Two-sided bounds on the ionization energies of krypton difluoride

Krypton difluoride, KrF₂, is linear, in the order F–Kr–F along z. It has F–Kr = 1.91 Å. Ĥ is the Coulomb Hamiltonian of 10 electrons (44 more are frozen) in 8 orbitals: 2πg⁴ 4πu⁴ 8σg² of Hartree–Fock (RHF) in cc-pVDZ, and the span of their 3 most occupied MP2 natural virtuals. Its rounded integrals define a finite-basis problem, not the continuum one. Energies are in eV, with totals counted from E(RHF) = −2950.573 Eh. The Fock levels are 2πg −17.20 (100% on F), 4πu −15.54 (60% on F), 8σg −14.01 (97% on F), 6σu 2.61 and 3πg 32.35. Percentages are uncertified weights of orbitals on sets of like atoms and, below, of vectors in excitations i → a of the RHF determinant (only the largest are listed).

ψ is the lowest of 178 ¹Ag states (in D₂h). Bound the vertical ionization energies I₁ ≤ I₂ ≤ …, counted within each symmetry, to ²Ag, ²B₃u and ²B₃g states of KrF₂⁺ in the same orbitals, with trial spaces of up to n + 1 holes and n particles (1h, 2h1p, …) and sharp floors under higher levels. Bounds are rounded outwards. Widths are taken from the printed bounds; other table entries, intermediate steps and diagnostics use unrounded values.

As exceptions, the intervals for I + ε and comparisons between bounds come from the printed numbers. In the tables, the Ritz value θ₁ is an upper bound, and so is rounded up.

A converged Temple bound fixes ψ's energy at −1.8994. Counted from there, Ritz values θ_j are upper bounds on I_j. Let W be the Gram matrix of their residuals, with W₁₁ = σ₁². Let β_m be level m + 1, rounded down after an untimed diagonalization and proved by a Cholesky factorization, so that I_(m+1) ≥ β_m. If θ_m < β_m, the eigenvalues of the m×m matrix θ_j δ_jk − W_jk/√((β_m − θ_j)(β_m − θ_k)) are lower bounds on I₁ to I_m (Lehmann; Temple for m = 1).

²Ag has 290 states, beginning with 98% 8σg hole, 98% 2πg 4πu → 6σu, 98% 2πg 4πu → 6σu and 67% 2πg 4πu → 6σu, and β₁ = 20.44, β₂ = 20.46 and β₃ = 25.39. The bare 8σg hole has θ = 14.013 + 1.899, and 32% of its variance is from 2h1p terms; its largest part is 31% 2πg 8σg → 3πg. At 5h4p, θ₁ = 14.780, θ₂ = 20.440, W₁₁ = 0.01401, W₂₂ = 0.03075 and |W₁₂| = 0. Temple gives I₁ ≥ 14.780 − 0.01401/(20.44 − 14.780) ≈ 14.77. For m = 2 the diagonal is 14.780 − 0.01401/5.680 = 14.78 and 20.440 − 0.03075/0.020 = 18.90, so I₁ ≥ 14.77 and I₂ ≥ 18.88.
space | size | ms | θ₁ | σ₁ | I₁ ≥ (m = 1) | I₁ ≥ (m = 2) | I₁ ≥ (m = 3) | I₂ without β₁
1h | 1 | 0.4 | 15.92 | 8.88 | −1.49 | – | – | –
2h1p | 9 | 0.4 | 15.38 | 6.29 | 7.55 | – | 8.75 | [8.86, 21.25]
3h2p | 57 | 0.6 | 14.82 | 1.97 | 14.12 | – | 14.44 | [16.00, 20.78]
4h3p | 155 | 1 | 14.783 | 0.489 | 14.739 | −232 | 14.759 | [20.13, 20.46]
5h4p | 252 | 3 | 14.7804 | 0.118 | 14.7778 | 14.7778 | 14.7789 | [20.4340, 20.4403]
6h5p | 286 | 4 | 14.7803 | 0.0123 | 14.7802 | 14.7802 | 14.7802 | [20.4400, 20.4401]
At 3h2p, m = 3 is 1.8 times as tight as Temple. At 4h3p, m = 2 is 5600 times looser than Temple.

²B₃u has 298 states, beginning with 90% 4πu hole, 97% 2πg 8σg → 6σu, 41% 4πu³ → 6σu² and 36% 4πu³ → 6σu², and β₁ = 24.11, β₂ = 27.59 and β₃ = 27.98. The bare 4πu hole has θ = 15.543 + 1.899, and 46% of its variance is from 2h1p terms; its largest part is 29% 2πg 8σg → 6σu. At 2h1p, Temple gives I₁ ≥ 14.939 − 7.291²/(24.11 − 14.939) ≈ 9.14.
space | size | ms | θ₁ | σ₁ | I₁ ≥ (m = 1) | I₁ ≥ (m = 2) | I₁ ≥ (m = 3)
1h | 1 | 0.3 | 17.45 | 12.2 | −5.01 | – | –
2h1p | 11 | 0.3 | 14.94 | 7.29 | 9.14 | −5.99 | –
3h2p | 60 | 0.6 | 14.11 | 3.28 | 13.03 | 13.31 | –
4h3p | 159 | 1 | 14.00 | 1.34 | 13.81 | 13.86 | −15.01
5h4p | 257 | 3 | 13.9806 | 0.242 | 13.9748 | 13.9762 | 13.9763
6h5p | 292 | 4 | 13.9803 | 0.0595 | 13.9798 | 13.9799 | 13.9799
At 4h3p, m = 2 is 1.4 times as tight as Temple. At 4h3p, m = 3 is 150 times looser than Temple.

²B₃g has 304 states, beginning with 86% 2πg hole, 98% 4πu 8σg → 6σu, 60% 4πu 8σg → 6σu and 95% 2πg 4πu² → 6σu², and β₁ = 21.52, β₂ = 27.49 and β₃ = 28.08. The bare 2πg hole has θ = 17.203 + 1.899, and 49% of its variance is from 2h1p terms; its largest part is 25% 4πu 8σg → 6σu. At 2h1p, Temple gives I₁ ≥ 15.818 − 6.860²/(21.52 − 15.818) ≈ 7.56.
space | size | ms | θ₁ | σ₁ | I₁ ≥ (m = 1) | I₁ ≥ (m = 2) | I₁ ≥ (m = 3)
1h | 1 | 0.4 | 19.11 | 13.0 | −51.13 | – | –
2h1p | 12 | 0.3 | 15.82 | 6.86 | 7.56 | 10.93 | –
3h2p | 63 | 0.6 | 15.17 | 3.35 | 13.39 | 14.24 | −290
4h3p | 168 | 2 | 15.04 | 1.18 | 14.82 | 14.92 | 14.91
5h4p | 260 | 3 | 15.0271 | 0.180 | 15.0220 | 15.0244 | 15.0245
6h5p | 298 | 4 | 15.0269 | 0.0452 | 15.0265 | 15.0266 | 15.0267
At 5h4p, m = 3 is 2.0 times as tight as Temple. At 3h2p, m = 3 is 170 times looser than Temple.

The best bounds, including those from β, compare with Koopmans' theorem (ε is the Fock level, as rounded) as follows, for the distinct tabulated levels enclosed to within 2 eV:
state | largest part | I | width/I | Koopmans' −ε | I + ε
1 ²B₃u | 90% 4πu hole | [13.9799, 13.9803] | 0.0029% | 15.54 | [−1.5601, −1.5597]
1 ²Ag | 98% 8σg hole | [14.7802, 14.7803] | 0.00068% | 14.01 | [0.7702, 0.7703]
1 ²B₃g | 86% 2πg hole | [15.0267, 15.0269] | 0.0013% | 17.20 | [−2.1733, −2.1731]
2 ²Ag | 98% 2πg 4πu → 6σu | [20.4400, 20.4401] | 0.00049% | – | –

So 1 ²B₃u lies at least 0.7999 eV below 1 ²Ag, against Koopmans' order.